BH₄⁸⁺ as a regular pentagon: a lower bound from the local energy, built term by term

An electron moves around these fixed nuclei, with positions (x, y, z) in bohr:
  1: charge 5 at (0.009, 0, 0)
  2: charge 1 at (−0.155, 0.227, 0)
  3: charge 1 at (−0.422, 0.14, 0)
  4: charge 1 at (−0.422, −0.14, 0)
  5: charge 1 at (−0.155, −0.227, 0)
E is the ground-state energy. In atomic units, without the constant repulsion between the nuclei, H = −∇²/2 + V, where V is the sum over the nuclei of −(charge)/(distance from the nucleus). Write Δ for ∇².
A variational calculation with many Gaussians gives E ≈ −23.575 (computed). The task is to prove a lower bound without a basis set.

Terms that are alike share a coefficient, and are written as sums:
  Σ is over all the nuclei
  Σ_A is over nucleus 1
  Σ_B is over nuclei 2 and 5
  Σ_C is over nuclei 3 and 4
  Σ_K is over the pairs (1, 2) and (1, 5), 0.28 apart
  Σ_L is over the pairs (2, 3) and (5, 4), 0.28 apart
  Σ_M is over the pair (3, 4), 0.28 apart
Inside a sum, a is the electron's distance from the first nucleus and b from the second. So |∇a| = 1 and Δa = 2/a, and c = ∇a·∇b is the cosine of the angle between the directions to the two nuclei. Also r² = x² + y² + z².

The local energy of φ = exp(−S) is
  W = Hφ/φ = V + ΔS/2 − |∇S|²/2.
For any state ψ, integration by parts gives ⟨ψ|H − W|ψ⟩ = ∫|∇ψ − ψ∇φ/φ|²/2 ≥ 0, so E ≥ inf W (Barta's inequality). Here S must be finite inside the region. It may have cusps, but no kink across a surface, which would add a delta function to W. W is concave in the coefficients of S, so optimizing them is a convex problem with one constraint for each configuration, and only a few constraints are active. Adding a multiple of f to S changes W at the rate Δf/2 − ∇S·∇f. It can raise the best bound by at most its coefficient times the sum of these rates, weighted by the active constraints' Lagrange multipliers. Limits are for ε → 0⁺. Where W diverges, the constraint is that its leading coefficient is not negative, and the rates are those of that coefficient. The rates use the printed coefficients. Multipliers and optimized values are only computed. The multipliers add up to 1, apart from those where W diverges, and negligible ones are left out. “Proved” means that W ≥ the bound was verified for all configurations by interval arithmetic on boxes, with 1/r as a coordinate far away, and with each pole bounded through its coefficient. Proved bounds are rounded down, and the gaps and their percentages come from the bounds and E as printed.

Start with S = α Σ_A(a) + β Σ_B(a) + γ Σ_C(a), a product of orbitals on all the nuclei. W's poles at the nuclei must not be negative, so α ≥ 5, β ≥ 1 and γ ≥ 1. But far away all the ∇a are parallel, so |∇S|² tends to at least 81, and the best bound is only −81/2. S needs each cusp only near its own nucleus.

Each new term comes from a scan of simple ones, with additive constants sized from the variational calculation. Every candidate in turn is added, with all the coefficients roughly optimized, and one is picked by how close its bound comes to the computed E, with a penalty for a long formula. The other candidates shown are sampled afterwards, favouring those that gain, but leaving out any that beat it or nearly tie. Pairs of the candidates shown are tried too, though some may be skipped. A pair is kept only if it looks clearly better than those tried that include the term picked and have no tiny coefficient. The search also tries dropping a term that it added earlier, or changing any additive constant in it. These tries are reported only when they are adopted.

Round 1. About 290 candidates are tried for a term δf, including these:
  f = 1/Σ(a), for which, with m for the sum, ∇m = Σ((1)∇a), Δm = Σ(2/a) and Δf = 2|∇m|²/m³ − Δm/m².
  f = Σ_K(ab/(0.2 + a + b)), Δf = Σ_K(2a/(b(0.2 + a + b)) + 2b/(a(0.2 + a + b)) + 2c/(0.2 + a + b) − 2a(2 + c)/(0.2 + a + b)² − 2b(2 + c)/(0.2 + a + b)² + 4ab(1 + c)/(0.2 + a + b)³).
  f = Σ_M(ln(a² + b²)), Δf = Σ_M(12/(a² + b²) − 4a²/(a² + b²)² − 4b²/(a² + b²)² − 8abc/(a² + b²)²).
  f = ln(5 Σ_A(exp(−6a)) + Σ_B(exp(−6a)) + Σ_C(exp(−6a))).
  f = Σ_K(1/(0.2 + ab)), Δf = Σ_K(−2a/(b(0.2 + ab)²) − 2b/(a(0.2 + ab)²) − 2c/(0.2 + ab)² + 2a²/(0.2 + ab)³ + 2b²/(0.2 + ab)³ + 4abc/(0.2 + ab)³).
  f = ln(10 Σ_A(exp(−2.5a)) + Σ_B(exp(−2.5a)) + Σ_C(exp(−2.5a))).
With all the coefficients optimized again:
  f | best δ | bound
  1/Σ(a) | −0.40 | −35.5
  Σ_K(ab/(0.2 + a + b)) | 2.7 | −28.4
  Σ_M(ln(a² + b²)) | no gain (meaning under about 1% of what is left to gain)
  ln(5 Σ_A(exp(−6a)) + Σ_B(exp(−6a)) + Σ_C(exp(−6a))) | −0.34 | −24.4
  Σ_K(1/(0.2 + ab)) | −0.24 | −30.4
  ln(10 Σ_A(exp(−2.5a)) + Σ_B(exp(−2.5a)) + Σ_C(exp(−2.5a))) | −2.5 | −24.2
Keep ln(10 Σ_A(exp(−2.5a)) + Σ_B(exp(−2.5a)) + Σ_C(exp(−2.5a))), so that S = α Σ_A(a) + β Σ_B(a) + γ Σ_C(a) + δ ln(10 Σ_A(exp(−2.5a)) + Σ_B(exp(−2.5a)) + Σ_C(exp(−2.5a))).
With δ = −2.5, γ = −0.04, β = 0.2 and α = −0.27, E ≥ −24.23 is proved, which leaves a gap of 0.66 to the computed E.
At the optimum, the active constraints are:
  (1) (−0.114, 0, 0.197), 0.23 from nucleus 1: multiplier 0.6
  (2) (0.107, 0, 0), 0.098 from nucleus 1: multiplier 0.23
  (3) (−0.18, 0.31, 0), 0.087 from nucleus 2: multiplier 0.17

Round 2. About 260 candidates are tried for a term ηf, including these:
  f = ln(Σ_A(exp(−2.5a)) + Σ_B(exp(−2.5a)) + 10 Σ_C(exp(−2.5a))).
  f = Σ_B(a²/(1 + a)), Δf = Σ_B(6/(1 + a) − 6a/(1 + a)² + 2a²/(1 + a)³).
  f = y²/(0.05 + r²), Δf = 2/(0.05 + r²) − 14y²/(0.05 + r²)² + 8r²y²/(0.05 + r²)³.
  f = Σ_L(a/(a + b)), Δf = Σ_L(2/(a(a + b)) − 2(2 + c)/(a + b)² − 2a/(b(a + b)²) + 4a(1 + c)/(a + b)³).
  f = Σ_C(a²/(1 + a)), Δf = Σ_C(6/(1 + a) − 6a/(1 + a)² + 2a²/(1 + a)³).
  f = ln(Σ(exp(−6a))), for which, with m for the sum, ∇m = Σ((−6 exp(−6a))∇a), Δm = Σ((36 − 12/a) exp(−6a)) and Δf = Δm/m − |∇m|²/m².
  f = Σ_B(√(0.2 + a²)), Δf = Σ_B(3/√(0.2 + a²) − a²/((0.2 + a²)√(0.2 + a²))).
With all the coefficients optimized again:
  f | rates at (1), (2), (3) | weighted sum | best η | bound
  ln(Σ_A(exp(−2.5a)) + Σ_B(exp(−2.5a)) + 10 Σ_C(exp(−2.5a))) | −2.14, 7.29, −1.04 | 0.22 | 0.50 | −24.14
  Σ_B(a²/(1 + a)) | 1.2, −0.70, −0.17 | 0.53 | 0.52 | −23.93
  y²/(0.05 + r²) | 9.8, 16, −13 | 7.4 | 0.015 | −24.11
  Σ_L(a/(a + b)) | −2.2, 0.11, 5.0 | −0.44 | −0.025 | −24.19
  Σ_C(a²/(1 + a)) | 2.2, −4.1, 0.41 | 0.45 | 0.29 | −24.11
  ln(Σ(exp(−6a))) | 8.06, −8.27, −15.7 | 0.26 | no gain
  Σ_B(√(0.2 + a²)) | 1.7, −0.97, −0.36 | 0.74 | 0.50 | −23.86
Keep Σ_B(√(0.2 + a²)), so that S = α Σ_A(a) + β Σ_B(a) + γ Σ_C(a) + δ ln(10 Σ_A(exp(−2.5a)) + Σ_B(exp(−2.5a)) + Σ_C(exp(−2.5a))) + η Σ_B(√(0.2 + a²)).
With η = 0.5, δ = −2.9, γ = −0.15, β = −0.015 and α = −1.206, E ≥ −23.88 is proved, which leaves a gap of 0.31.
At the optimum, the active constraints are:
  (1) (−0.14, 0, 0.177), 0.23 from nucleus 1: multiplier 0.56
  (2) (−0.09, 0, 0.54), 0.55 from nucleus 1: multiplier 0.23
  (3) (0.08, 0, 0), 0.071 from nucleus 1: multiplier 0.17
  (4) (−0.16, 0.25, 0), 0.024 from nucleus 2: multiplier 0.04

Round 3. About 250 candidates are tried for a term ζf, including these:
  f = Σ_L((a − b)²/(a + b)²), Δf = Σ_L(4(a − b)/(a(a + b)²) − 4(a − b)/(b(a + b)²) + 4(1 − c)/(a + b)² − 4(a − b)²/(a(a + b)³) − 4(a − b)²/(b(a + b)³) + 12(1 + c)(a − b)²/(a + b)⁴).
  f = Σ_K(a/(0.2 + b)), Δf = Σ_K(2/(a(0.2 + b)) − 2a/(b(0.2 + b)²) − 2c/(0.2 + b)² + 2a/(0.2 + b)³).
  f = y²/√(0.02 + r²), Δf = −7y²/((0.02 + r²)√(0.02 + r²)) + 3r²y²/((0.02 + r²)²√(0.02 + r²)) + 2/√(0.02 + r²).
  f = Σ_K(ln(0.2 + ab)), Δf = Σ_K(2a/(b(0.2 + ab)) + 2b/(a(0.2 + ab)) + 2c/(0.2 + ab) − a²/(0.2 + ab)² − b²/(0.2 + ab)² − 2abc/(0.2 + ab)²).
  f = ln(Σ(1/(0.1 + a²))), for which, with m for the sum, ∇m = Σ((−2a/(0.1 + a²)²)∇a), Δm = Σ(8a²/(0.1 + a²)³ − 6/(0.1 + a²)²) and Δf = Δm/m − |∇m|²/m².
With all the coefficients optimized again:
  f | rates at (1), (2), (3), (4) | weighted sum | best ζ | bound
  Σ_L((a − b)²/(a + b)²) | 4.7, 0.42, 0.76, −300 | −9.1 | −0.0052 | −23.851
  Σ_K(a/(0.2 + b)) | −3.6, −4.6, 27, −230 | −7.7 | −0.036 | −23.737
  y²/√(0.02 + r²) | 3.8, 1.8, 6.2, −6.0 | 3.4 | 0.035 | −23.798
  Σ_K(ln(0.2 + ab)) | 0.86, −19, 27, 52 | 2.8 | 0.078 | −23.761
  ln(Σ(1/(0.1 + a²))) | −0.78, 12, −2.2, −7.7 | 1.6 | 0.016 | −23.853
Keep Σ_K(a/(0.2 + b)), so that S = α Σ_A(a) + β Σ_B(a) + γ Σ_C(a) + δ ln(10 Σ_A(exp(−2.5a)) + Σ_B(exp(−2.5a)) + Σ_C(exp(−2.5a))) + η Σ_B(√(0.2 + a²)) + ζ Σ_K(a/(0.2 + b)).
With ζ = −0.035, η = 0.42, δ = −2.59, γ = −0.073, β = −0.05 and α = −0.385, E ≥ −23.743 is proved, which leaves a gap of 0.17.
At the optimum, the active constraints are:
  (1) (−0.11, 0, 0.11), 0.16 from nucleus 1: multiplier 0.3
  (2) (−0.16, 0.35, 0), 0.12 from nucleus 2: multiplier 0.25
  (3) (−0.23, 0, 0.53), 0.58 from nuclei 1, 2, 3, 4 and 5: multiplier 0.17
  (4) (0.09, 0, 0), 0.081 from nucleus 1: multiplier 0.16
  (5) (−0.12, 0.09, 0), 0.14 from nucleus 2: multiplier 0.07
  (6) (−0.72, 0.31, 0), 0.34 from nucleus 3: multiplier 0.05

Round 4. About 250 candidates are tried for a term κf, including these:
  f = y²/(0.05 + r²)², Δf = 2/(0.05 + r²)² − 28y²/(0.05 + r²)³ + 24r²y²/(0.05 + r²)⁴.
  f = Σ_K(1/(0.2 + ab)).
  f = (x³ − 3xy²)/(0.2 + r²)², Δf = −36x³/(0.2 + r²)³ + 108xy²/(0.2 + r²)³ + 24r²x³/(0.2 + r²)⁴ − 72r²xy²/(0.2 + r²)⁴.
  f = Σ_M((a − b)²), Δf = Σ_M(12 − 4a/b − 4b/a − 4c).
With all the coefficients optimized again:
  f | rates at (1), (2), (3), (4), (5), (6) | weighted sum | best κ | bound
  y²/(0.05 + r²)² | 180, −16, 6.8, 300, −65, 3.7 | 95 | 0.00029 | −23.716
  Σ_K(1/(0.2 + ab)) | −21, 18, 43, −80, −35, 34 | −8.0 | −0.0073 | −23.703
  (x³ − 3xy²)/(0.2 + r²)² | 3.6, −24, 0.63, −4.6, −3.7, 1.6 | −5.7 | −0.0063 | −23.720
  Σ_M((a − b)²) | 0.608, −1.18, 0.232, 0.278, 0.164, 0.113 | −0.012 | no gain
Keep Σ_K(1/(0.2 + ab)), so that S = α Σ_A(a) + β Σ_B(a) + γ Σ_C(a) + δ ln(10 Σ_A(exp(−2.5a)) + Σ_B(exp(−2.5a)) + Σ_C(exp(−2.5a))) + η Σ_B(√(0.2 + a²)) + ζ Σ_K(a/(0.2 + b)) + κ Σ_K(1/(0.2 + ab)).
With κ = −0.007, ζ = −0.025, η = 0.51, δ = −2.52, γ = −0.1, β = −0.051 and α = −0.388, E ≥ −23.709 is proved, which leaves a gap of 0.13.
At the optimum, the active constraints are:
  (1) (−0.2, 0, 0.39), 0.44 from nucleus 1: multiplier 0.24
  (2) (0.12, 0, 0), 0.11 from nucleus 1: multiplier 0.2
  (3) (−0.12, 0, 0), 0.13 from nucleus 1: multiplier 0.2
  (4) (−0.57, 0.1938, 0), 0.16 from nucleus 3: multiplier 0.16
  (5) (−0.17, 0.32, 0), 0.094 from nucleus 2: multiplier 0.11
  (6) (−0.13, 0.1, 0), 0.13 from nucleus 2: multiplier 0.09

Round 5. About 240 candidates are tried for a term νf, including these:
  f = Σ_K((a − b)²), Δf = Σ_K(12 − 4a/b − 4b/a − 4c).
  f = Σ_K((a − b)³), Δf = Σ_K(−6a²/b + 30a + 6b²/a − 30b − 12ac + 12bc).
  f = Σ_K(b/(0.1 + a)), Δf = Σ_K(2/(b(0.1 + a)) − 2b/(a(0.1 + a)²) − 2c/(0.1 + a)² + 2b/(0.1 + a)³).
  f = ln(Σ_A(exp(−6a)) + 30 Σ_B(exp(−6a)) + Σ_C(exp(−6a))).
  f = y²/(0.05 + r²).
  f = y²/√(0.02 + r²).
One more from the sample is left out, because its weighted sum of rates is unreliable.
With all the coefficients optimized again:
  f | rates at (1), (2), (3), (4), (5), (6) | weighted sum | best ν | bound
  Σ_K((a − b)²) | 0.81, −3.8, 5.1, −0.19, −4.2, 3.3 | 0.26 | no gain
  Σ_K((a − b)³) | −0.026, 1.1, −1.5, −0.055, −1.7, 0.027 | −0.28 | no gain
  Σ_K(b/(0.1 + a)) | 0.82, −24, 54, −1.7, 9.0, 56 | 12 | 0.00044 | −23.700
  ln(Σ_A(exp(−6a)) + 30 Σ_B(exp(−6a)) + Σ_C(exp(−6a))) | 21, 16, −12, 20, −26, −36 | 2.9 | 0.0078 | −23.694
  y²/(0.05 + r²) | 4.1, 16, 16, 1.1, −14, −0.95 | 5.9 | 0.0076 | −23.675
  y²/√(0.02 + r²) | 2.2, 5.4, 5.4, 0.41, −6.8, 0.29 | 2.0 | 0.022 | −23.683
Keep y²/(0.05 + r²), so that S = α Σ_A(a) + β Σ_B(a) + γ Σ_C(a) + δ ln(10 Σ_A(exp(−2.5a)) + Σ_B(exp(−2.5a)) + Σ_C(exp(−2.5a))) + η Σ_B(√(0.2 + a²)) + ζ Σ_K(a/(0.2 + b)) + κ Σ_K(1/(0.2 + ab)) + νy²/(0.05 + r²).
With ν = 0.008, κ = −0.01, ζ = −0.014, η = 0.54, δ = −2.6, γ = −0.127, β = −0.04 and α = −0.657, E ≥ −23.68 is proved, which leaves a gap of 0.11.
At the optimum, the active constraints are:
  (1) (−0.17, 0, 0.35), 0.39 from nucleus 1: multiplier 0.47
  (2) (−0.157, 0.323, 0), 0.096 from nucleus 2: multiplier 0.23
  (3) (0.02, 0.08, 0), 0.081 from nucleus 1: multiplier 0.15
  (4) (−0.071, 0.026, 0), 0.084 from nucleus 1: multiplier 0.13
  (5) (0.24, 0, 0), 0.23 from nucleus 1: multiplier 0.02

Round 6. About 220 candidates are tried for a term τf, including these:
  f = Σ_K(ln(a² + b²)), Δf = Σ_K(12/(a² + b²) − 4a²/(a² + b²)² − 4b²/(a² + b²)² − 8abc/(a² + b²)²).
  f = z²/(0.05 + r²)², Δf = 2/(0.05 + r²)² − 28z²/(0.05 + r²)³ + 24r²z²/(0.05 + r²)⁴.
  f = Σ_K(1/(a² + b²)), Δf = Σ_K(−12/(a² + b²)² + 8a²/(a² + b²)³ + 8b²/(a² + b²)³ + 16abc/(a² + b²)³).
  f = 1/Σ(1/(0.1 + a)), for which, with m for the sum, ∇m = Σ((−1/(0.1 + a)²)∇a), Δm = Σ(2/(0.1 + a)³ − 2/(a(0.1 + a)²)) and Δf = 2|∇m|²/m³ − Δm/m².
  f = Σ_L(ln(0.02 + ab)), Δf = Σ_L(2a/(b(0.02 + ab)) + 2b/(a(0.02 + ab)) + 2c/(0.02 + ab) − a²/(0.02 + ab)² − b²/(0.02 + ab)² − 2abc/(0.02 + ab)²).
With all the coefficients optimized again:
  f | rates at (1), (2), (3), (4), (5) | weighted sum | best τ | bound
  Σ_K(ln(a² + b²)) | −36, −32, 72, 140, −40 | 3.9 | 0.0015 | −23.672
  z²/(0.05 + r²)² | −13, 31, 310, 320, 86 | 91 | 0.00033 | −23.660
  Σ_K(1/(a² + b²)) | 170, 310, −760, −1600, 250 | −170 | −0.00011 | −23.669
  1/Σ(1/(0.1 + a)) | −0.531, 0.325, 0.677, 0.709, −0.727 | 0.0044 | no gain
  Σ_L(ln(0.02 + ab)) | −22, 1.6, 5.5, 50, −32 | −3.3 | −0.0037 | −23.664
Keep z²/(0.05 + r²)², so that S = α Σ_A(a) + β Σ_B(a) + γ Σ_C(a) + δ ln(10 Σ_A(exp(−2.5a)) + Σ_B(exp(−2.5a)) + Σ_C(exp(−2.5a))) + η Σ_B(√(0.2 + a²)) + ζ Σ_K(a/(0.2 + b)) + κ Σ_K(1/(0.2 + ab)) + νy²/(0.05 + r²) + τz²/(0.05 + r²)².
With τ = 0.0003, ν = 0.011, κ = −0.013, ζ = −0.012, η = 0.58, δ = −2.583, γ = −0.137, β = −0.0505 and α = −0.6729, E ≥ −23.663 is proved, which leaves a gap of 0.088.

In all, S = −0.6729 Σ_A(a) − 0.0505 Σ_B(a) − 0.137 Σ_C(a) − 2.583 ln(10 Σ_A(exp(−2.5a)) + Σ_B(exp(−2.5a)) + Σ_C(exp(−2.5a))) + 0.58 Σ_B(√(0.2 + a²)) − 0.012 Σ_K(a/(0.2 + b)) − 0.013 Σ_K(1/(0.2 + ab)) + 0.011y²/(0.05 + r²) + 0.0003z²/(0.05 + r²)²
gives E ≥ −23.663. The gap is 0.37% of the binding energy, −E.